Bounds on BeHe₂⁶⁺ (isosceles triangle with apex angle 90°, R = 1 bohr) carried over from other molecules

Two electrons move in the continuum around fixed nuclei: He(1) and He(2) are each a distance R from Be, at an angle of 90°, where R = 1. In atomic units Ĥ = h₁ + h₂ + 1/r₁₂, with h = −∇²/2 − 2/r_He(1) − 4/r_Be − 2/r_He(2). Energies omit the nuclear repulsion, 2·8/1 + 4/1.4142 ≈ 18.828. The point group is C2v, with He(1) at (0, 0.71, −0.35), Be at (0, 0, 0.35) and He(2) at (0, −0.71, −0.35). How well do certified results for other charges and sizes bound the energy E of its lowest singlet and triplet, with no new integral?

Bounds are rounded outwards (lower ones down, upper ones up), with L/κ and its weighted sum rounded down. Percentages come from the printed numbers.

Let another molecule have the certified lower bound L, and fit on some of these centres when enlarged κ times. Scaling gives κT − ΣZ/r + 1/r₁₂ ≥ L/κ with its charges Z, where T is the kinetic energy. Averaging over equivalent placings shares those charges out. From a library of solved molecules of comparable charge and size, a linear program picks some, with weights w that use no more repulsion than Ĥ has (Σw ≤ 1), and leave a share t = 1 − Σwκ ≥ 0 of T. If charges totalling z are still missing, they and tT are bounded like a hydrogenic atom, which costs z²/t for singlets and 5z²/(8t) for triplets. Then E is at least Σ wL/κ less that cost. Each row names a molecule, its charges and the centres that it is put on, and κ is the first two centres' distance here over that in the molecule (rounded up if irrational).

singlets of diatomics | L | κ | Z at He(1) | Z at Be | L/κ | w
Be₂⁶⁺ (4, 4) on He(1), Be | −23.854 | 1/1 = 1 | 2 | 4 | −23.854 | 1
weighted sum |  | 1 | 2 | 4 | −23.8540 | 1

No charge is missing, so E ≥ −23.8540.

singlets of up to three centres | L | κ | Z at He(1) | Z at Be | L/κ | w
BeLiH⁶⁺ (3, 4, 1) on He(1), Be, He(2) | −22.142 | 1/1 = 1 | 2 | 4 | −22.142 | 1
weighted sum |  | 1 | 2 | 4 | −22.1420 | 1

No charge is missing, so E ≥ −22.1420. From above, the library's best singlet trial function for this shape, that of BHe₂⁷⁺ (2, 5, 2) on He(1), Be, He(2), with κ = 1.25, has T ≤ 21.694, 1/r₁₂ ≤ 2.771 and Σ1/r ≥ 2.615 at He(1)/He(2) and 9.244 at Be, so E ≤ 21.694/1.25² + (2.771 − 4·2.615 − 4·9.244)/1.25 ≤ −21.847.

triplets of diatomics | L | κ | Z at He(1) | Z at Be | L/κ | w
Be₂⁶⁺ (4, 4) on He(1), Be | −22.842 | 1/1 = 1 | 2 | 4 | −22.842 | 1
weighted sum |  | 1 | 2 | 4 | −22.8420 | 1

No charge is missing, so E ≥ −22.8420.

triplets of up to three centres | L | κ | Z at He(1) | Z at Be | L/κ | w
He₃⁴⁺ (2, 2, 2) on He(1), Be, He(2) | −7.376 | 1/2 = 0.5 | 2 | 2 | −14.752 | 1/3
BHe₂⁷⁺ (2, 5, 2) on He(1), Be, He(2) | −25.487 | 1/0.8 = 1.25 | 2 | 5 | −20.390 | 2/3
weighted sum |  | 1 | 2 | 4 | −18.5107 | 1

No charge is missing, so E ≥ −18.5107. From above, the library's best triplet trial function for this shape, that of BHe₂⁷⁺ (2, 5, 2) on He(1), Be, He(2), with κ = 1.25, has T ≤ 18.032, 1/r₁₂ ≤ 1.222 and Σ1/r ≥ 3.021 at He(1)/He(2) and 6.530 at Be, so E ≤ 18.032/1.25² + (1.222 − 4·3.021 − 4·6.530)/1.25 ≤ −18.045.

Solving this system directly shows the losses. In brackets is each bound's distance from the direct upper bound, relative to the ionization energy (the ion's ground energy, from a separate trial function, less this level's upper bound: −12.082 + 21.881 = 9.799 for ¹A₁, −12.082 + 18.095 = 6.013 for ³A₁):

spin | direct enclosure | direct, without electron repulsion | carried lower bounds | carried upper bound
singlet | [−21.8814521, −21.8814356] | −24.168 (23%) | −23.8540 (20%), −22.1420 (2.7%) | −21.847 (0.35%)
triplet | [−18.095342, −18.095222] | −19.113 (17%) | −22.8420 (79%), −18.5107 (6.9%) | −18.045 (0.84%)

The carried bounds alone put the triplet at least 3.3363 above the singlet.